Sharing the field among bonds: the XYZ model in a field on a tree of five sites

Each site has a spin ½ with Pauli matrices X, Y, Z, and a string is a product of these. Enclose the lowest eigenvalue E₀ of
  (a) H = 2X₁X₂ + 2Z₁Z₂ + 2X₂X₃ + 2Z₂Z₃ + 3X₂X₄ − Y₂Y₄ + 3X₄X₅ − 2Y₄Y₅ − 6Z₁ − 6Z₂ − 6Z₃ − 4Z₄ − 6Z₅
  (b) H = −4X₁X₂ − Y₁Y₂ + 3X₂X₃ + 3X₂X₄ − 2Y₂Y₄ + 3X₄X₅ − 2Z₁ − 6Z₂ − 6Z₃ − 6Z₄ − 6Z₅
  (c) H = −3X₁X₂ − Y₁Y₂ − 3X₂X₃ − Y₂Y₃ − 5X₂X₄ − 2Y₂Y₄ + 2Z₂Z₄ + 2X₄X₅ − Y₄Y₅ + Z₄Z₅ − 8Z₁ − 8Z₂ − 8Z₃ − 3Z₄ − Z₅

Bounds are rounded outwards (lower ones down, upper ones up). Percentages come from the rounded numbers as printed.

(a) Giving each term its own lowest eigenvalue, E₀ ≥ −45. On one bond, ZZ = q = ±1 is conserved, so YY = −qXX and the second Z is q times the first. That leaves two anticommuting strings, so xXX + yYY + zZZ with fields −b and −b′ has the lowest level qz − √((x − qy)² + (b + qb′)²), listed below for q = 1 and then −1. Each site's field may be divided among its bonds so as to raise the total. Split H into the left sides of
  2X₁X₂ + 2Z₁Z₂ − 6Z₁ − (5/2)Z₂ ≥ min(2 − √(2² + (17/2)²), −2 − √(2² + (7/2)²)) = 2 − √305/2
  2X₂X₃ + 2Z₂Z₃ − 2Z₂ − 6Z₃ ≥ min(2 − √(2² + 8²), −2 − √(2² + 4²)) = −2 − 2√5
  3X₂X₄ − Y₂Y₄ − (3/2)Z₂ − (7/2)Z₄ ≥ min(−√(4² + 5²), −√(2² + 2²)) = −√41
  3X₄X₅ − 2Y₄Y₅ − (1/2)Z₄ − 6Z₅ ≥ min(−√(5² + (13/2)²), −√(1² + (11/2)²)) = −√269/2
So E₀ ≥ −2√5 − √41 − √269/2 − √305/2 ≥ −27.8080.

For an upper bound, take these blocks side by side (unnormalized, with Z = 1 on ↑):
  |↑⟩ on site 1, with ⟨X₁⟩ = 0, ⟨Z₁⟩ = 1
  4|↑↑↑⟩ − |↑↓↓⟩ − |↓↓↑⟩ on sites 2, 4 and 5, with ⟨X₂⟩ = 0, ⟨Z₂⟩ = ⟨Z₅⟩ = 8/9, ⟨Z₄⟩ = 7/9, ⟨X₂X₄⟩ = ⟨X₄X₅⟩ = −4/9, ⟨Y₂Y₄⟩ = ⟨Y₄Y₅⟩ = 4/9
  |↑⟩ on site 3, with ⟨X₃⟩ = 0, ⟨Z₃⟩ = 1
A term's mean is the product of its parts' means in the blocks. This gives ⟨H⟩ = 2·(8/9) + 2·(8/9) + 3·(−4/9) − 4/9 + 3·(−4/9) − 2·(4/9) − 6 − 6·(8/9) − 6 − 4·(7/9) − 6·(8/9) = −236/9 ≤ −26.2222.

Hence −27.8080 ≤ E₀ ≤ −26.2222, a gap of 6.0% of the trial energy's depth below the spectrum's mean (at 0). Numerically (uncertified) E₀ ≈ −26.6852, so the lower bound has 71% of the slack.

(b) Term by term, E₀ ≥ −42. Split H into the left sides of
  −4X₁X₂ − Y₁Y₂ − 2Z₁ − (7/2)Z₂ ≥ min(−√(3² + (11/2)²), −√(5² + (3/2)²)) = −√157/2
  3X₂X₃ − 6Z₃ ≥ min(−√(3² + 6²), −√(3² + 6²)) = −3√5
  3X₂X₄ − 2Y₂Y₄ − (5/2)Z₂ − 6Z₄ ≥ min(−√(5² + (17/2)²), −√(1² + (7/2)²)) = −√389/2
  3X₄X₅ − 6Z₅ ≥ −3√5
So E₀ ≥ −6√5 − √157/2 − √389/2 ≥ −29.5430.

For an upper bound, start from the state with Z₁ = Z₂ = Z₃ = Z₄ = Z₅ = 1. With c = cos θ and s = sin θ, U = exp(iθG/2) has U†PU = cP + i·sPG if P anticommutes with G. Apply U in turn for
  G = X₂Y₄, c₁ = 12/13, s₁ = 5/13
  G = Y₁X₂, c₂ = 12/13, s₂ = −5/13
  G = X₂Y₃, c₃ = 24/25, s₃ = 7/25
  G = X₄Y₅, c₄ = 24/25, s₄ = 7/25
Only products of the fixed strings have nonzero means in the starting state, so ⟨X₁X₂⟩ = −s₂ = 5/13, ⟨Y₁Y₂⟩ = c₁s₂c₃ = −288/845, ⟨X₂X₃⟩ = −s₃ = −7/25, ⟨X₂X₄⟩ = −s₁ = −5/13, ⟨Y₂Y₄⟩ = s₁c₂c₃c₄ = 6912/21125, ⟨X₄X₅⟩ = −s₄ = −7/25, ⟨Z₁⟩ = c₂ = 12/13, ⟨Z₂⟩ = c₁c₂c₃ = 3456/4225, ⟨Z₃⟩ = c₃ = 24/25, ⟨Z₄⟩ = c₁c₄ = 288/325, ⟨Z₅⟩ = c₄ = 24/25. This gives ⟨H⟩ = −4·(5/13) + 288/845 + 3·(−7/25) + 3·(−5/13) − 2·(6912/21125) + 3·(−7/25) − 2·(12/13) − 6·(3456/4225) − 6·(24/25) − 6·(288/325) − 6·(24/25) ≤ −28.2768.

Hence −29.5430 ≤ E₀ ≤ −28.2768, a gap of 4.5% of the trial energy's depth below the spectrum's mean (at 0). Numerically E₀ ≈ −28.3598, so the lower bound has 93% of the slack.

(c) Term by term, E₀ ≥ −49. Split H into the left sides of
  −3X₁X₂ − Y₁Y₂ − 8Z₁ − (1/2)Z₂ ≥ min(−√(2² + (17/2)²), −√(4² + (15/2)²)) = −√305/2
  −3X₂X₃ − Y₂Y₃ − (1/2)Z₂ − 8Z₃ ≥ −√305/2
  −5X₂X₄ − 2Y₂Y₄ + 2Z₂Z₄ − 7Z₂ − 3Z₄ ≥ min(2 − √(3² + 10²), −2 − √(7² + 4²)) = −2 − √65
  2X₄X₅ − Y₄Y₅ + Z₄Z₅ − Z₅ ≥ min(1 − √(3² + 1²), −1 − √(1² + 1²)) = −1 − √2
So E₀ ≥ −3 − √2 − √65 − √305 ≥ −29.9408.

For an upper bound, take these blocks side by side:
  7|↑⟩ − |↓⟩ on site 1, with ⟨X₁⟩ = −7/25, ⟨Y₁⟩ = 0, ⟨Z₁⟩ = 24/25
  4|↑↑⟩ − 6|↑↓⟩ − 3|↓↑⟩ + |↓↓⟩ on sites 2 and 4, with ⟨X₂⟩ = −18/31, ⟨Y₂⟩ = ⟨Y₄⟩ = 0, ⟨Z₂⟩ = 21/31, ⟨X₄⟩ = −27/31, ⟨Z₄⟩ = −6/31, ⟨X₂X₄⟩ = 22/31, ⟨Y₂Y₄⟩ = 14/31, ⟨Z₂Z₄⟩ = −14/31
  7|↑⟩ − |↓⟩ on site 3, with ⟨X₃⟩ = −7/25, ⟨Y₃⟩ = 0, ⟨Z₃⟩ = 24/25
  2|↑⟩ + |↓⟩ on site 5, with ⟨X₅⟩ = 4/5, ⟨Y₅⟩ = 0, ⟨Z₅⟩ = 3/5
This gives ⟨H⟩ = −3·(−7/25)·(−18/31) − 3·(−18/31)·(−7/25) − 5·(22/31) − 2·(14/31) + 2·(−14/31) + 2·(−27/31)·(4/5) + (−6/31)·(3/5) − 8·(24/25) − 8·(21/31) − 8·(24/25) − 3·(−6/31) − 3/5 = −4439/155 ≤ −28.6387.

Hence −29.9408 ≤ E₀ ≤ −28.6387, a gap of 4.5% of the trial energy's depth below the spectrum's mean (at 0). Numerically E₀ ≈ −29.1643, so the lower bound has 60% of the slack.